Free energy of the two-species Widom–Rowlinson gas on a three-dimensional net with coordination 4

The infinite net has sites A, B, C and D in each cell (x,y,z). The bonds are A–B, A–C(1,0,0), A–C(1,0,−1), A–D(0,−1,−1), B–C, B–D, B–D(0,0,−1), C–D(0,−1,0) and their translates, where a bare letter means cell 0. Each site is empty (0, with n = 0) or holds a particle a or b (n = 1). cᵢⱼ is 1 for two particles of different species and otherwise 0. The Boltzmann weight has a factor (1 − cᵢⱼ) for each bond and (2/3)^nᵢ for each site. Z sums these weights on a box of N sites with free boundaries. Bound p = lim (ln Z)/N, which is −βf per site.

Bounds are rounded outwards (lower ones down, upper ones up), and the gaps between them come from the printed numbers.

Give the states 0, a, b independent probabilities (3/5, 2/5, 0) on every site, which breaks no exclusion. By Gibbs–Bogoliubov, p is at least any state's entropy plus its mean log weight, here 0.6730 + (2/5) ln(2/3), so p ≥ 0.5108.

Order the sites by z, then y, then x, then letter, and write the weight as a product of one factor W per site, which depends on that site and on a few earlier ones, its shield. Summing over the last site turns its W into a number R(shield), and so on backwards, so each site multiplies Z by between min R and max R. Moving a positive factor from some sites in one W to their translates in another leaves p unchanged, and can make R more even. Each site is numbered 0, and its shield 1, 2, … is the first k of its list, but always includes those before the semicolon, with which it interacts.
A: C(1,0,−1), D(0,−1,−1); D(1,−1,0), D(0,0,−1), D(0,−1,0), D(1,0,−1), A(−1,0,0), D(−1,−1,0)
B: A, D(0,0,−1); D(0,−1,0), A(−1,0,0), D(−1,−1,0), D(−1,0,0), D(0,1,−1), C(0,1,−1)
C: B, A(−1,0,0), D(0,−1,0); D(−1,−1,0), D(−1,0,0), D(−2,−1,0), C(−1,0,0), D(−2,0,0)
D: B; D(−1,0,0), D(0,1,−1), D(0,−1,0), C(0,1,−1), D(−1,0,−1), C(1,1,−1), D(0,0,−1)
Shield states are listed up to permuting the species. States that break an exclusion within the shield cannot occur, and are left out.

With nothing moved, only the sites that interact with site 0 matter.
A: W = (1 − c₀₁)(1 − c₀₂) · (2/3)^n₀, so R(00) = 1 + 2×2/3 = 7/3, R(0a) = R(a0) = R(aa) = 1 + 2/3 = 5/3, R(ab) = 1.
B: W = (1 − c₀₁)(1 − c₀₂) · (2/3)^n₀, so R(00) = 1 + 2×2/3 = 7/3, R(0a) = R(a0) = R(aa) = 1 + 2/3 = 5/3, R(ab) = 1.
C: W = (1 − c₀₁)(1 − c₀₂)(1 − c₀₃) · (2/3)^n₀, so R(000) = 1 + 2×2/3 = 7/3, R(0ab) = R(a0b) = R(aab) = R(ab0) = R(aba) = R(abb) = 1, and otherwise R = 5/3.
D: W = (1 − c₀₁) · (2/3)^n₀, so R(0) = 1 + 2×2/3 = 7/3, R(a) = 1 + 2/3 = 5/3.
Hence 1 × 1 × 1 × 5/3 ≤ e^(4p) ≤ 7/3 × 7/3 × 7/3 × 7/3, and 0.127 ≤ p ≤ 0.848.

At k = 1, move factors from 1 of A to 0 of C; 1 of B to 0 of A; 2 of C to 0 of A; 1 of C to 0 of B and 1 of D to 0 of B.
A: W = (1 − c₀₁)(1 − c₀₂) · (2/3)^n₀ · (7/5)^(−n₀ + n₁) · (6/7)^n₀, so R(00) = 1 + 2×20/49 = 89/49, R(0a) = 1 + 20/49 = 69/49, R(a0) = R(aa) = 7/5 + 4/7 = 69/35, R(ab) = 7/5.
B: W = (1 − c₀₁)(1 − c₀₂) · (2/3)^n₀ · (7/5)^(−n₀ + n₁) · (6/7)^n₀, so R(00) = 1 + 2×20/49 = 89/49, R(0a) = 1 + 20/49 = 69/49, R(a0) = R(aa) = 7/5 + 4/7 = 69/35, R(ab) = 7/5.
C: W = (1 − c₀₁)(1 − c₀₂)(1 − c₀₃) · (2/3)^n₀ · (5/7)^n₀ · (7/6)^(n₁ + n₂), so R(000) = 1 + 2×10/21 = 41/21, R(00a) = 1 + 10/21 = 31/21, R(0ab) = R(a0b) = 7/6, R(aa0) = R(aaa) = 49/36 + 35/54 = 217/108, R(aab) = R(ab0) = R(aba) = R(abb) = 49/36, and otherwise R = 31/18.
D: W = (1 − c₀₁) · (2/3)^n₀ · (7/5)^n₁, and R = 1 + 2×2/3 = 7/3 always.
Hence 7/5 × 7/5 × 7/6 × 7/3 ≤ e^(4p) ≤ 69/35 × 69/35 × 217/108 × 7/3, and 0.418 ≤ p ≤ 0.726.

Next, arbitrary moved factors are optimized for each side separately, the lower one by a local search. The upper bound is then the Markov entropy decomposition, which replaces the entropy per site by that of a site given its shield. Gaps are relative to Δ ≈ 0.604, the midpoint of the best bounds.
k | shield states | p ≥ | p ≤ | gap/Δ | time
1 | 26 | 0.564 | 0.694 | 22% | 0.3 s
2 | 29 | 0.564 | 0.694 | 22% | 0.3 s
3 | 56 | 0.569 | 0.669 | 17% | 0.4 s
4 | 164 | 0.579 | 0.625 | 7.6% | 0.5 s
5 | 488 | 0.588 | 0.619 | 5.1% | 1 s
6 | 1,460 | 0.593 | 0.615 | 3.6% | 4 s
7 | 4,133 | 0.596 | 0.613 | 2.8% | 10 s
8 | 10,451 | 0.597 | 0.610 | 2.2% | 12 s

The Bethe approximation, 0.6025, is not excluded by the bounds. At k = 5, the upper bound is 0.848 with nothing moved, 0.694 with one-site factors, 0.625 with pairs and 0.619 with triples, as with all factors.

The local distribution that attains the k = 8 upper bound has, uncertified, ⟨nᵢ⟩ = 0.367, against 0.400 in the product state. With the weight (2/3)^(nᵢ) changed to w^(nᵢ), w = 1/2 gives p ≤ 0.511 and w = 8/9 gives p ≤ 0.723. As p is convex in ln w, with slope ⟨nᵢ⟩, chords to p ≥ 0.597 prove 0.29 ≤ ⟨nᵢ⟩ ≤ 0.44, averaged over sites. For the entropy s = p − ⟨nᵢ⟩ ln(2/3) that means 0.714 ≤ s ≤ 0.789, out of ln 3 = 1.099.